Lowest level of a hexomino with free, attractive and hard walls

· A · · ·
B C D E F

In the union of these 6 unit squares, a particle has the energy ∫|∇ψ|² + ∮αψ², so that ∂ψ/∂n + αψ = 0 on the boundary. Here α = ∞ (hard, ψ = 0) along the left of B and the left of A; α = −0.5 along the bottom of BCDEF, the right of A and the top of A; and α = 0 (free, or Neumann) on every other wall. Bound the lowest eigenvalue λ, in the continuum, and decide its sign. Where is the coarse lower bound's slack?

Bounds are rounded outwards (lower ones down, upper ones up). Gaps come from the printed numbers.

Along a straight run of squares, the energy per unit probability is at least the lowest level of an interval with the same length and end coefficients.

direction | runs | length | α at the ends | level ≥
along x | A | 1 | −0.5, ∞ | 1.3585
along x | BCDEF | 5 | 0, ∞ | 0.0986
along y | AC | 2 | −0.5, −0.5 | −0.5956
along y | B, D, E, F | 1 | −0.5, 0 | −0.5956

No square's two runs are cheaper than B's, so slicing gives λ ≥ −0.497.

From above, try a piecewise bilinear ψ with these corner values:

 ·  0  3  ·  ·  ·
 0  0  5 11 14 15
 0  3  8 14 18 20

Summed over A to F, ∫|∇ψ|² = (106 + 36 + 204 + 270 + 148 + 136)/6 = 150 and ∫ψ² = (196 + 36 + 678 + 3384 + 7384 + 10168)/36 = 3641/6. The integral of ψ² is 2392/3 where α = −0.5. So λ ≤ −1492/3641 ≤ −0.4097.

Hersch's method gives each shared edge its own number p, and adds p∫ψ² over that edge to the energy on one side and −p∫ψ² on the other, which changes nothing in total. Each square then separates into intervals with these Robin coefficients at their ends (α at walls), and λ is at least the lowest square's level. The table gives each interval's two coefficients and its ground state, with rounded constants and coordinates measured within the square, and adds up the exact levels, each rounded down.

square | x ends: ground state | y ends: ground state | level ≥
A | (∞, −0.5): sin(1.17x) | (−1, −0.5): cosh(1.35(1−y) − 0.39) | 1.3585 − 1.8130 = −0.4545
B | (∞, −0.95): sin(0.385x) | (−0.5, 0): cosh(0.772(1−y)) | 0.1485 − 0.5956 = −0.4471
C | (0.95, −0.74): sinh(0.679x + 0.90) | (−0.5, 1): 1 + 1.00(1−y) | −0.4617
D | (0.74, −0.33): sin(0.382x + 0.48) | (−0.5, 0): cosh(0.772(1−y)) | 0.1456 − 0.5956 = −0.4500
E | (0.33, −0.14): cos(0.368x − 0.73) | (−0.5, 0): cosh(0.772(1−y)) | 0.1351 − 0.5956 = −0.4605
F | (0.14, 0): cos(0.366(1−x)) | (−0.5, 0): cosh(0.772(1−y)) | 0.1337 − 0.5956 = −0.4619

Hence λ ≥ −0.4619, set by F. Subdividing tightens this. Each row below uses the optimal p on its grid for the lower bound, and Rayleigh–Ritz with piecewise biquadratic functions for the upper one. The best trial state's kinetic energy is 0.271. Graded parts grow as 1:3:5:… from both ends.

parts per side | numbers p | functions | lower | upper | gap/kinetic energy | time
1 | 5 | 33 | −0.4592 | −0.4463 | 4.8% | 10 ms
2 equal | 34 | 115 | −0.4566 | −0.4482 | 3.1% | 20 ms
4 graded | 164 | 423 | −0.4535 | −0.4498 | 1.4% | 30 ms
8 graded | 712 | 1615 | −0.4520 | −0.4504 | 0.59% | 80 ms
16 graded | 2960 | 6303 | −0.45125 | −0.45064 | 0.23% | 0.4 s

The attraction pulls λ below zero, which the bilinear trial state is the first to prove.

With undivided squares, the best p makes all 6 levels equal, and their Lagrange multipliers act as probabilities. On the best trial state the 6 inequalities have a total slack of −0.45064 − (−0.4592) ≈ 0.0086. The shares, uncertified, are:

square | multiplier | trial probability | slack
F | 43.9% | 45.2% | 0.1%
E | 33.0% | 33.4% | 1.1%
D | 16.8% | 16.2% | 14.3%
C | 4.6% | 3.8% | 49.4%
A | 1.1% | 1.0% | 11.3%
B | 0.6% | 0.4% | 23.8%